The first gap of a non-separable three-dimensional optical lattice, without searching the zone

An atom in the infinite continuum has H = −(∂x² + ∂y² + ∂z²) + V, of period 2π in each coordinate, with

V = −C₁ − 1.5 C₂ − C₃ + 0.1 C₄ + 0.4 C₅ + 0.1 C₆
C₁ = cos x
C₂ = cos y
C₃ = cos z
C₄ = cos x cos z
C₅ = cos 2y
C₆ = cos y cos z

All quantities are dimensionless, and Eₙ(k) is the nth Bloch level. Bound Δ = min E₂(k) − max E₁(k).

Bounds are rounded outwards (lower ones down, upper ones up). Percentages and bounds on Δ come from the printed numbers.

First compare with separable potentials. For factors in [−1, 1], a product falls short of 1 by at most the sum of their shortfalls, and is at most the mean of their squares. Both bounds are exact at the origin:

−1 + cos x + cos z ≤ C₄ ≤ 1/2 + (1/4) cos 2x + (1/4) cos 2z
−1 + cos y + cos z ≤ C₆ ≤ 1/2 + (1/4) cos 2y + (1/4) cos 2z
V ≥ V₋ = −0.2 − 0.9 cos x − 1.4 cos y + 0.4 cos 2y − 0.8 cos z
V ≤ V₊ = 0.1 − cos x + 0.025 cos 2x − 1.5 cos y + 0.425 cos 2y − cos z + 0.05 cos 2z

Their bands are sums of one-dimensional bands, whose edges are periodic or antiperiodic levels. Leaving out the constants:

axis | V₋: band 1 starts above | V₋: band 2 starts above | V₊: band 1 ends below
x | −0.319 | 0.576 | −0.342
y | −0.561 | 0.485 | −0.602
z | −0.262 | 0.554 | −0.337

So E₁ ≤ 0.1 − 0.342 − 0.602 − 0.337 = −1.181 and, exciting along z, E₂ ≥ −0.2 − 0.319 − 0.561 + 0.554 = −0.526. That proves Δ ≥ 0.655.

Next put walls at x, y, z = ±π. Every Bloch state is allowed by free (Neumann) walls, and every state within hard (Dirichlet) walls obeys any Bloch condition. So at all k, E₂ is at least the second free level N₂, and E₁ at most the first hard level D₁. The box's states separate by parity. Term by term V ≥ −(1×1 + 1.5×1 + 1×1 + 0.1×1 + 0.4×1 + 0.1×1) = −4.1, and subdividing the cell proves V ≥ v = −2.92.

The factor cosⁿ(x/2) vanishes on the walls, and has ⟨−∂x²⟩ = n²/(8n − 4) and ⟨cos hx⟩ = n!²/[(n − h)!(n + h)!]. The product with n = 2, 2 and 2 has kinetic energy 1/3 + 1/3 + 1/3, and ⟨C₁⟩ = 2/3, ⟨C₂⟩ = 2/3, ⟨C₃⟩ = 2/3, ⟨C₄⟩ = 4/9, ⟨C₅⟩ = 1/6 and ⟨C₆⟩ = 4/9. So D₁ ≤ −1.177.

N₂ is the least of the second all-even free level and the other parities' lowest ones.

In large bases of sines and cosines, Ritz's method and a Schur complement, with V ≥ −2.92 on the omitted functions, give:

walls | first function | its energy | lowest level | second level
free | 1 | 0 | [−1.307, −1.306] | [0.230, 0.231]
free | sin(z/2) | 0.75 | [−0.43112, −0.43111] | –
free | sin(y/2) | 1 | [−0.237, −0.236] | –
free | sin(x/2) | 0.75 | [−0.380, −0.379] | –
free | sin(y/2) sin(z/2) | 1.775 | [0.685, 0.686] | –
free | sin(x/2) sin(z/2) | 1.525 | [0.557, 0.558] | –
free | sin(x/2) sin(y/2) | 1.75 | [0.689, 0.690] | –
free | sin(x/2) sin(y/2) sin(z/2) | 2.55 | [1.672, 1.673] | –
hard | cos(x/2) cos(y/2) cos(z/2) | −0.95 | [−1.21355, −1.21354] | –

So N₂ ≥ −0.43112, from the sin(z/2) level, D₁ ≤ −1.21354, and Δ ≥ 0.78242. Conversely, E₂ ≤ −0.43111 at k = (0, 0, 1/2) and E₁ ≥ −1.21355 at (1/2, 1/2, 1/2), so Δ ≤ 0.78244. Reflected in the walls, a box's states are Bloch states, and here the walls lose nothing within the precision. Smaller bases, with at least one function for each level, fall short of that upper bound on Δ as follows.

kinetic energy up to | free functions | N₂ ≥ | D₁ ≤ | Δ ≥ | relative shortfall | time
1 | 11 | −2.29 | −0.94 | −1.35 | 273% | 0.1 s
2.5 | 35 | −0.80 | −0.94 | 0.14 | 82% | 0.3 s
5 | 78 | −0.442 | −1.210 | 0.768 | 1.8% | 0.1 s
10 | 184 | −0.43121 | −1.21339 | 0.78218 | 0.033% | 0.2 s
20 | 471 | −0.43112 | −1.21354 | 0.78242 | 0.0026% | 0.3 s

Moving one pair of walls to 0 and 2π gives N₂ ≥ −1.273 and D₁ ≤ −0.327 for x; N₂ ≥ −1.289 and D₁ ≤ −0.166 for y; N₂ ≥ −1.268 and D₁ ≤ −0.385 for z. Each of these fails to separate the bands.